He⁺ in a harmonic wire, m = 1: a two-sided bound from Temple's inequality, and the terms that raise the lower bound

An electron moves at distance r from a charge 2 fixed at the origin, and at distance ρ from the z axis. A harmonic trap centred on the origin has frequency 0 along z and 1.5 across. E is the lowest level with angular momentum 1 about the z axis. In atomic units
  H = −∇²/2 + V, with V = 9ρ²/8 − 2/r.
The task is to bound E from both sides, without a basis set. Proved bounds are rounded outwards at each step, starting from unrounded values. The window and the final percentages come from the printed energies, and a number after “at most” is rounded up.

The configurations are 0 ≤ ρ ≤ r. The lowest state is unique and has no nodes beyond those that its symmetry forces, so it is χ times a function of r and ρ, where χ = x + iy. As ∇²χ = 0, ∇²(χf) = χΔf, where Δf = ∇²f + 2∇χ·∇f/χ. Then
  |∇r|² = 1, |∇ρ|² = 1, ∇r·∇ρ = ρ/r, Δr = 4/r, Δρ = 3/ρ.

Let E₁ be the next level among states of this form, or the start of their continuum if there is none. On these states (H − E)(H − E₁) ≥ 0, as no level lies between. For a trial state with mean ⟨H⟩ < E₁ and variance σ² = ⟨H²⟩ − ⟨H⟩², that gives
  ⟨H⟩ − σ²/(E₁ − ⟨H⟩) ≤ E ≤ ⟨H⟩ (Temple's inequality).
E₁ may be replaced by a proved lower bound that is still above ⟨H⟩, but not by a variational estimate, which is too high. So first bound E₁ from below.

Share the kinetic energy between K = −κ∇²/2 − 2/r and L = −η²∇²/2 + 9ρ²/8, with κ + η² = 1.
Take K first. This is hydrogen-like, with levels −2/(κn²), and among all states with this symmetry there is one with n = 2 below those with n = 3. So its two lowest levels are at least K₀ = −1/(2κ) and K₁ = −2/(9κ).
Now take L. This is an oscillator with frequencies 1.5η across the axis and 0 along it. Motion along the axis is free, so the spectrum is continuous from its lowest point. So its two lowest levels are at least L₀ = 3η and L₁ = 3η.
By Weyl's inequality, E₁ is at least K₁ + L₀ and at least K₀ + L₁. Scan η from 0 to 0.95 in steps of 0.05. Some of the results, including the best, are:
  η | K₁ + L₀ | K₀ + L₁
  0 | −0.23 | −0.50
  0.3 | 0.65 | 0.35
  0.6 | 1.45 | 1.01
  0.9 | 1.53 | 0.06
  0.8 | 1.78 | 1.01
The best is η = 0.8, which proves E₁ ≥ 1.78.

So use E₁ ≥ 1.78. Now take ψ = χP exp(−S). For any function g,
  H(χg exp(−S)) = χ(Wg + ∇S·∇g − Δg/2) exp(−S), with W = V + ΔS/2 − |∇S|²/2.
The variance is the mean square of Hψ/ψ − ⟨H⟩, the deviation of the local energy. Each round shows how much of it lies in a few regions, but chooses its term by scanning a fixed list of 20 terms for P and 3 for S, with S limited to three terms in all. A constant in a denominator is tried at two values, and the better is used. Terms are ranked by the lower bound that they give. The best term, one of the next four, the one with the lowest ⟨H⟩ and a few drawn at random are shortlisted and optimized more thoroughly, and the best of them is kept. A large variational calculation, which is no part of the proof, is done first to set the regions and the constants, to measure gains and to judge when to stop.
The tables below are only computed. Those of the shortlists use unrounded values, and leave out near-ties with the best. For each state that is kept, P is optimized again after S is rounded, and ⟨H⟩ and σ² are enclosed by quadrature with rigorous error bounds.

Start with S = 2.2r and P = 1. The local energy is
  W = 2.4/r − 2.42 + 1.125ρ²,
so its mean and variance follow from those of its terms, which are shown rounded:
  term | mean | covariances with the terms so far
  1/r | 1.100000 | 0.4033
  ρ² | 1.23967 | −0.4545, 1.537
Then ⟨H⟩ ≈ 1.6146 and σ² ≤ 1.82. Temple's correction is at most 1.82/0.165 ≤ 11.1, which proves −9.5 ≤ E ≤ 1.615.

Round 1. Of four regions, which may overlap, those with the most variance are:
  region | probability | share of σ² | mean deviation there
  r < 0.6 | 13% | 50% | 1.8
  ρ < 0.5 | 13% | 51% | 1.5
  ρ > 1.5 | 15% | 31% | 1.2
With S = αr, some shortlisted terms for P have these values of ∇S·∇g − Δg/2:
  g = r² − ρ²: −1 + 2αr − 2αρ²/r
  g = ρ²/(3 + r²): −4/(3 + r²) + 2αρ²/(r(3 + r²)) + 9ρ²/(3 + r²)² − 2αrρ²/(3 + r²)² − 4r²ρ²/(3 + r²)³
With all the parameters optimized again for each shortlisted term:
  term | its coefficient | ⟨H⟩ | σ² | lower bound
  r² − ρ² in P | 0.43 | 1.5659 | 1.75 | −6.60
  ρ² in S | 0.55 | 1.3899 | 0.0429 | 1.280
  r² in S | 0.58 | 1.4484 | 0.163 | 0.958
  ρ²/(3 + r²) in P | −1.3 | 1.4682 | 0.749 | −0.93
Keep ρ² in S. Rounded, S = 1.04r + 0.55ρ² and P = 1.
Then ⟨H⟩ ≈ 1.3895 and σ² ≤ 0.0430. Temple's correction is at most 0.0430/0.390 ≤ 0.111, which proves 1.278 ≤ E ≤ 1.390.

Round 2. Of four regions, which may overlap, those with the most variance are:
  region | probability | share of σ² | mean deviation there
  r > 2 | 9% | 38% | 0.38
  ρ < 0.5 | 10% | 12% | 0.20
  ρ > 1.5 | 9% | 22% | 0.14
With S = αr + βρ², some shortlisted terms for P have these values of ∇S·∇g − Δg/2:
  g = r²: −5 + 2αr + 4βρ²
  g = ρ²/(3 + r²): −4/(3 + r²) + 2αρ²/(r(3 + r²)) + 4βρ²/(3 + r²) + 9ρ²/(3 + r²)² − 2αrρ²/(3 + r²)² − 4βρ⁴/(3 + r²)² − 4r²ρ²/(3 + r²)³
  g = r: −2/r + α + 2βρ²/r
With all the parameters optimized again for each shortlisted term:
  term | its coefficient | ⟨H⟩ | σ² | lower bound
  r² in P | −0.065 | 1.37261 | 0.0165 | 1.3320
  r² in S | 0.19 | 1.36851 | 0.00597 | 1.3540
  ρ²/(3 + r²) in P | 0.90 | 1.37176 | 0.00961 | 1.3482
  r in P | 0.86 | 1.37127 | 0.0178 | 1.3278
Keep r² in S. Rounded, S = 0.9r + 0.41ρ² + 0.19r² and P = 1.
Then ⟨H⟩ ≈ 1.36866 and σ² ≤ 0.00606. Temple's correction is at most 0.00606/0.411 ≤ 0.0148, which proves 1.3538 ≤ E ≤ 1.3687.

Round 3. Of four regions, which may overlap, those with the most variance are:
  region | probability | share of σ² | mean deviation there
  r > 2 | 4% | 41% | −0.04
  ρ < 0.5 | 10% | 31% | 0.06
  ρ > 1.5 | 8% | 19% | 0.06
With S = αr + βρ² + γr², some shortlisted terms for P have these values of ∇S·∇g − Δg/2:
  g = ρ⁴/r²: −12ρ²/r² + 9ρ⁴/r⁴ + 2αρ⁴/r³ + 8βρ⁴/r² − 4βρ⁶/r⁴ + 4γρ⁴/r²
  g = ρ²: −4 + 2αρ²/r + 4βρ² + 4γρ²
  g = r²: −5 + 2αr + 4βρ² + 4γr²
With all the parameters optimized again for each shortlisted term:
  term | its coefficient | ⟨H⟩ | σ² | lower bound
  ρ⁴/r² in P | 0.017 | 1.368383 | 0.00584 | 1.3542
  ρ²/(3 + r²) in P | 0.50 | 1.367219 | 6.63×10⁻⁴ | 1.36561
  ρ²/(2 + r) in P | 0.50 | 1.367300 | 8.22×10⁻⁴ | 1.36531
  ρ² in P | 0.20 | 1.367722 | 0.00213 | 1.36255
  r² in P | 0.13 | 1.368898 | 0.00509 | 1.3565
Keep ρ²/(3 + r²) in P. Rounded, S = 1.016r + 0.5ρ² + 0.119r² and P = 1 + 0.5ρ²/(3 + r²).
Then ⟨H⟩ ≈ 1.367248 and σ² ≤ 6.82×10⁻⁴. Temple's correction is at most 6.82×10⁻⁴/0.412 ≤ 0.00166, which proves 1.36558 ≤ E ≤ 1.36725.

Round 4. Of four regions, which may overlap, those with the most variance are:
  region | probability | share of σ² | mean deviation there
  r > 2 | 5% | 53% | −0.022
  ρ < 0.5 | 10% | 16% | −0.006
  ρ > 1.5 | 8% | 16% | −0.005
With S = αr + βρ² + γr², some shortlisted terms for P have these values of ∇S·∇g − Δg/2:
  g = ρ⁶/r⁴: −24ρ⁴/r⁴ + 22ρ⁶/r⁶ + 2αρ⁶/r⁵ + 12βρ⁶/r⁴ − 8βρ⁸/r⁶ + 4γρ⁶/r⁴
  g = r³: −9r + 3αr² + 6βrρ² + 6γr³
With all the parameters optimized again for each shortlisted term:
  term | its coefficient | ⟨H⟩ | σ² | lower bound
  ρ⁴/r² in P | 0.024 | 1.367116 | 3.98×10⁻⁴ | 1.36615
  ρ⁶/r⁴ in P | 0.013 | 1.367123 | 4.20×10⁻⁴ | 1.36610
  ρ²/(1 + r²) in P | 0.027 | 1.367204 | 6.37×10⁻⁴ | 1.36566
  ρ⁴/(2 + r)² in P | 0.22 | 1.367113 | 4.37×10⁻⁴ | 1.36605
  r³ in P | 0.0093 | 1.367153 | 5.94×10⁻⁴ | 1.36571
Keep ρ⁴/r² in P, although ρ⁴/(2 + r)² in P gives a lower ⟨H⟩. Rounded, S = 1.02r + 0.526ρ² + 0.11r² and P = 1 + 0.5ρ²/(3 + r²) + 0.026ρ⁴/r².
Then ⟨H⟩ ≈ 1.3671268 and σ² ≤ 4.12×10⁻⁴. Temple's correction is at most 4.12×10⁻⁴/0.412 ≤ 0.00100, which proves 1.366126 ≤ E ≤ 1.367127.

Round 5. Of four regions, which may overlap, those with the most variance are:
  region | probability | share of σ² | mean deviation there
  r < 0.6 | 8% | 22% | −0.012
  r > 2 | 5% | 46% | −0.019
  ρ < 0.5 | 10% | 28% | within ±0.0005
With S = αr + βρ² + γr², some shortlisted terms for P have these values of ∇S·∇g − Δg/2:
  g = ρ⁴: −12ρ² + 4αρ⁴/r + 8βρ⁴ + 8γρ⁴
  g = 1/(0.5 + r): 2/(r(0.5 + r)²) − α/(0.5 + r)² − 2βρ²/(r(0.5 + r)²) − 2γr/(0.5 + r)² − 1/(0.5 + r)³
  g = 1/(1 + r²): 5/(1 + r²)² − 2αr/(1 + r²)² − 4βρ²/(1 + r²)² − 4γr²/(1 + r²)² − 4r²/(1 + r²)³
With all the parameters optimized again for each shortlisted term:
  term | its coefficient | ⟨H⟩ | σ² | lower bound
  r³ in P | 0.017 | 1.367057 | 2.95×10⁻⁴ | 1.36634
  ρ⁴ in P | −0.0017 | 1.367120 | 3.83×10⁻⁴ | 1.36619
  r² in P | no gain (meaning under about 1% of what is left to gain)
  ρ²/(0.5 + r) in P | 0.055 | 1.367099 | 3.23×10⁻⁴ | 1.36632
  1/(0.5 + r) in P | −0.021 | 1.367076 | 2.98×10⁻⁴ | 1.36635
  1/(1 + r²) in P | 0.071 | 1.367092 | 2.81×10⁻⁴ | 1.36641
Keep 1/(1 + r²) in P, although r³ in P gives a lower ⟨H⟩. Rounded, S = 0.98r + 0.534ρ² + 0.113r² and P = 1 + 0.55ρ²/(3 + r²) + 0.026ρ⁴/r² + 0.067/(1 + r²).
Then ⟨H⟩ ≈ 1.3670892 and σ² ≤ 2.83×10⁻⁴. Temple's correction is at most 2.83×10⁻⁴/0.412 ≤ 6.87×10⁻⁴, which proves 1.366402 ≤ E ≤ 1.367090.
Only five rounds were planned, so stop here.

The window is 6.9×10⁻⁴ wide, at most 4.3×10⁻⁴ of the binding energy below the continuum for this symmetry at 3. The large variational calculation gives E ≈ 1.367008 and E₁ ≤ 2.54 (computed). So 88% of the window lies below E, and a better bound on E₁ could cut Temple's correction by at most 65%.